Two electrons on a sphere around a magnetic monopole, between two solvable couplings

Two electrons on a sphere that is pierced evenly by three flux quanta have H = ½(π₁² + π₂²) + V, with V = 35/r along the chord r, for unit radius. For a radius of 35 bohr the energy is E/1225 hartree. The π are kinetic momenta, every Landau level is kept, and there is no Zeeman term. E is the lowest level with total angular momentum 0, whose states are spatially antisymmetric.

Bounds are rounded outwards (lower ones down, upper ones up), and λ's fraction of the way between the solvable couplings is rounded down. Relative errors come from the printed numbers.

Write the state as f(r) times the free state in the lowest Landau level. On f, H = 3/2 + K + V, and means ⟨…⟩ have the weight r⁷ on [0, 2]. Here Krᵏ = ¼k(k + 8) rᵏ − k(k + 6) rᵏ⁻². With V = λ/r and ε = E − 3/2, f = Σcₖrᵏ needs k(k + 6)cₖ = λcₖ₋₁ + [¼(k − 2)(k + 6) − ε]cₖ₋₂, with c₀ = 1.

To end at degree 5 the series needs ε = 65/4, and then c₁ = (1/7)λ, c₂ = −65/64 + (1/112)λ², c₃ = −(193/1728)λ + (1/3024)λ³, c₄ = 585/2048 − (1283/241920)λ² + (1/120960)λ⁴, c₅ = (65203/3041280)λ − (641/4435200)λ³ + (1/6652800)λ⁵ and c₆ = −1105/65536 + (936263/1532805120)λ² − (683/273715200)λ⁴ + (1/479001600)λ⁶. The largest zero of c₆, λ ≈ 29.48563, gives the nodeless ground state f ≈ 1 + 4.212r + 6.747r² + 5.184r³ + 1.924r⁴ + 0.2773r⁵.

To end at degree 6 the series needs ε = 21, and then c₁ = (1/7)λ, c₂ = −21/16 + (1/112)λ², c₃ = −(149/1008)λ + (1/3024)λ³, c₄ = 21/40 − (293/40320)λ² + (1/120960)λ⁴, c₅ = (16193/369600)λ − (463/2217600)λ³ + (1/6652800)λ⁵, c₆ = −21/320 + (11533/7603200)λ² − (157/39916800)λ⁴ + (1/479001600)λ⁶ and c₇ = −(404687/134534400)λ + (133513/4843238400)λ³ − (53/1037836800)λ⁵ + (1/43589145600)λ⁷. The largest zero of c₇, λ ≈ 38.32201, gives likewise f ≈ 1 + 5.475r + 11.80r² + 12.95r³ + 7.683r⁴ + 2.352r⁵ + 0.2915r⁶.

ε(λ) is concave, being a minimum of linear functions, and λ = 35 lies at least 0.62405 of the way from 29.48563 to 38.32201, so ε ≥ 65/4 + 0.62405 × 19/4 ≥ 19.2142. The two exact states, used as trial states, give the tangents 65/4 + 5.51437 × 0.539477 ≤ 19.2249 and 21 − 3.32201 × 0.535800 ≤ 19.2201, whose slopes are their means of 1/r.

At λ = 35 itself, take ε = 19.17, the best from a scan, and stop at degree 6, working with exact coefficients and rounding only for display:
f ≈ 1 + 5r + 9.7394r² + 9.4918r³ + 4.8551r⁴ + 1.2051r⁵ + 0.10231r⁶
(K + V − 19.17)f ≈ 0.06212r⁵ + 0.1872r⁶.
Both are positive, so Barta gives ε ≥ 19.17.
With 19.65 and degree 5:
f ≈ 1 + 5r + 9.7094r² + 9.3640r³ + 4.6374r⁴ + 1.0102r⁵
(K + V − 19.65)f ≈ −0.1195r⁴ − 3.435r⁵.
Their signs differ everywhere, so the mean energy is lower and ε ≤ 19.65.

⟨Krᵏ⟩ = 0 and ⟨r⟩ = 16/9 give ⟨r²⟩ = 16/5, ⟨r³⟩ = 64/11, ⟨r⁴⟩ = 32/3, ⟨r⁵⟩ = 256/13, ⟨r⁶⟩ = 256/7, ⟨r⁷⟩ = 1024/15 and ⟨r⁸⟩ = 128, and so on. So Barta's unrounded f has ⟨f²⟩ ≈ 33607, mean 19.17 + 0.048013081 and variance 5.286×10⁻⁵. The series ends at degree 7 with one change of sign at λ ≈ 33.26, where the second level is therefore at least 105/4, and it rises with λ, so Temple subtracts 5.286×10⁻⁵/(105/4 − 19.218013081).

Against the estimate ε ≈ 19.21800655 from 14 powers:
method | ε | relative error
chord | ≥ 19.2142 | 0.020%
series of degree 6 | ≥ 19.17 | 0.25%
Temple | ≥ 19.21800556 | 5.2×10⁻⁶%
better tangent | ≤ 19.2201 | 0.011%
series of degree 5 | ≤ 19.65 | 2.2%
mean of Barta's f | ≤ 19.2180131 | 3.4×10⁻⁵%
Hence 20.71800556 ≤ E ≤ 20.7180131.